Is there a bond in the 4fδu state of an electron and the charges 0.8 and 0.8?

An electron in ℝ³ has H = −½Δ − 0.8/r_A − 0.8/r_B in atomic units, with A and B fixed R apart. In ξ = (r_A+r_B)/R and η = (r_B−r_A)/R, the level that becomes 4f in the united atom, 4fδu, has axial angular momentum m = 2, no node in ξ and one node in η. With its energy E(R), does W = E + 0.64/R have a well, or dip under its limit at infinite R?

Bounds are rounded outwards (lower ones down, upper ones up), with the well's depth and R²E rounded down, and distances after "good to" up. The percentage comes from the printed numbers.

At large R, 4fδu becomes the antisymmetric pair of n = 3 parabolic states with n₁ = 0, n₂ = 0, at −8/225. There W ≈ −0.03556 − 4/(25R) + 45/R³ (uncertified), which attracts at long range through the charges 0.8 and −0.2 of the fragments.

With E = −2p²/R², 2r_Ar_B(H−E) is the sum of X = −∂(ξ²−1)∂ + 4/(ξ²−1) + p²(ξ²−1) − 1.6Rξ on ξ > 1 and Y = −∂(1−η²)∂ + 4/(1−η²) + p²(1−η²) on |η| < 1. X's lowest eigenvalue α and Y's second β grow with p and cancel at the level, so 4fδu lies above a trial energy exactly when α + β > 0 there. On Laguerre and Legendre series, X and Y are diagonal plus a sum of squares. Dropping the squares beyond a cut gives exact floors under α and β, and zeroing the coefficients beyond it gives ceilings.
An uncertified scan of the curve suggests three distances, and their energies the trial value W = −0.0392, where p² = 0.32R + 0.0196R²:
R = 20, p² ≈ 14.240: α ≥ −20 and β ≥ 21, so α + β ≥ 1.
R = 30, p² ≈ 27.240: α ≤ −28.33 and β ≤ 28.31, so α + β ≤ −0.02.
R = 40, p² ≈ 44.160: α ≥ −36.4 and β ≥ 36.5, so α + β ≥ 0.1.
So W is under −0.0392 at 30 but above it at 20 and 40, and has a minimum between. Shorter cuts at N Laguerre and L Legendre terms of the right parity show how many that takes:
N | L | W(20) ≥ | W(30) ≤ | W(40) ≥ | well? | time
2 | 2 | −0.03735 | −0.03907 | −0.05811 | undecided | 6 ms
2 | 3 | −0.03666 | −0.03921 | −0.03970 | undecided | 7 ms
3 | 4 | −0.03642 | −0.03924 | −0.03908 | yes | 6 ms

Closer triples narrow it. W(32) is at least 5.5×10⁻⁵ under W(30) and 8.4×10⁻⁶ under W(34). W(32.6) is at least 4.3×10⁻⁷ under W(32.4) and 1.3×10⁻⁷ under W(32.8). So a minimum lies within 0.2 of 32.6, where W ≤ −0.039303.

Here are more enclosures along 4fδu. The kinetic energy T, and W's slope, which the virial theorem gives as −(W+T)/R from unrounded values, are uncertified.
R | E | W + 8/225 | T | slope
20 | [−0.06842, −0.06841] | [−0.00087, −0.00085] | 0.0505 | −0.00071
26 | [−0.06343, −0.06342] | [−0.00326, −0.00324] | 0.0436 | −0.00019
32 | [−0.05931, −0.05930] | [−0.00376, −0.00374] | 0.0396 | −1×10⁻⁵
41 | [−0.05463, −0.05462] | [−0.00347, −0.00345] | 0.0369 | 5.2×10⁻⁵
52 | [−0.05075, −0.05074] | [−0.00289, −0.00287] | 0.0359 | 4.8×10⁻⁵
82 | [−0.04526, −0.04525] | [−0.00190, −0.00188] | 0.0356 | 2.2×10⁻⁵
120 | [−0.04221, −0.04220] | [−0.00133, −0.00131] | 0.0356 | 1.1×10⁻⁵

To cover the gaps between these points, note that the product RE falls as R grows, with slope −T. So a floor under E at R keeps W ≥ −0.042 inwards as far as (RE + 0.64)/(−0.042):
E(120) ≥ −0.0423 gives RW ≥ −4.436, good to 106.
E(106) ≥ −0.0431 gives RW ≥ −3.9286, good to 94.
E(94) ≥ −0.0441 gives RW ≥ −3.5054, good to 84.
E(84) ≥ −0.0451 gives RW ≥ −3.1484, good to 75.
E(75) ≥ −0.0462 gives RW ≥ −2.825, good to 67.3.
E(67.3) ≥ −0.0474 gives RW ≥ −2.55002, good to 60.8.
E(60.8) ≥ −0.0486 gives RW ≥ −2.31488, good to 55.2.
E(55.2) ≥ −0.0499 gives RW ≥ −2.11448, good to 50.4.
E(50.4) ≥ −0.0513 gives RW ≥ −1.94552, good to 46.4.
E(46.4) ≥ −0.0526 gives RW ≥ −1.80064, good to 42.9.
In all, 25 steps reach 0, the shortest 1.8 long at R = 28.9. W ≥ −0.04 takes 56 steps (0.2 s). W ≥ −0.0394 takes 157 steps (0.7 s).

As the lowest level of its symmetry, 4fδu also has a concave R²E, since in lengths scaled by R it is the minimum of expectation values that are linear in R. So its chords are floors. W ≥ −0.04 takes 9 chords, among them (coefficients rounded)
10 to 20: R²E from −7.726 to −27.37, so W ≥ 11.918/R² − 1.3244/R ≥ −0.03680
20 to 30: R²E from −27.37 to −54.53, so W ≥ 26.95/R² − 2.076/R ≥ −0.03998
30 to 40: R²E from −54.53 to −88.11, so W ≥ 46.21/R² − 2.718/R ≥ −0.03997
40 to 50: R²E from −88.11 to −128.35, so W ≥ 72.85/R² − 3.384/R ≥ −0.03930
50 to 60: R²E from −128.35 to −175.54, so W ≥ 107.6/R² − 4.079/R ≥ −0.03866
The closer floor −0.039313 takes 17 chords.

So the least W for R ≤ 120 is in [−0.039313, −0.039303], a gap of 0.27% of the depth 0.00374 that comes next. 4fδu is bound by at least 0.00374 hartree (0.10 eV) against −8/225. Multiplying both charges by t, at R/t, multiplies E by t² and the repulsion by t³, so it stays bound for t < 1 + 0.00374×32.6/0.64, which is at least 1.19.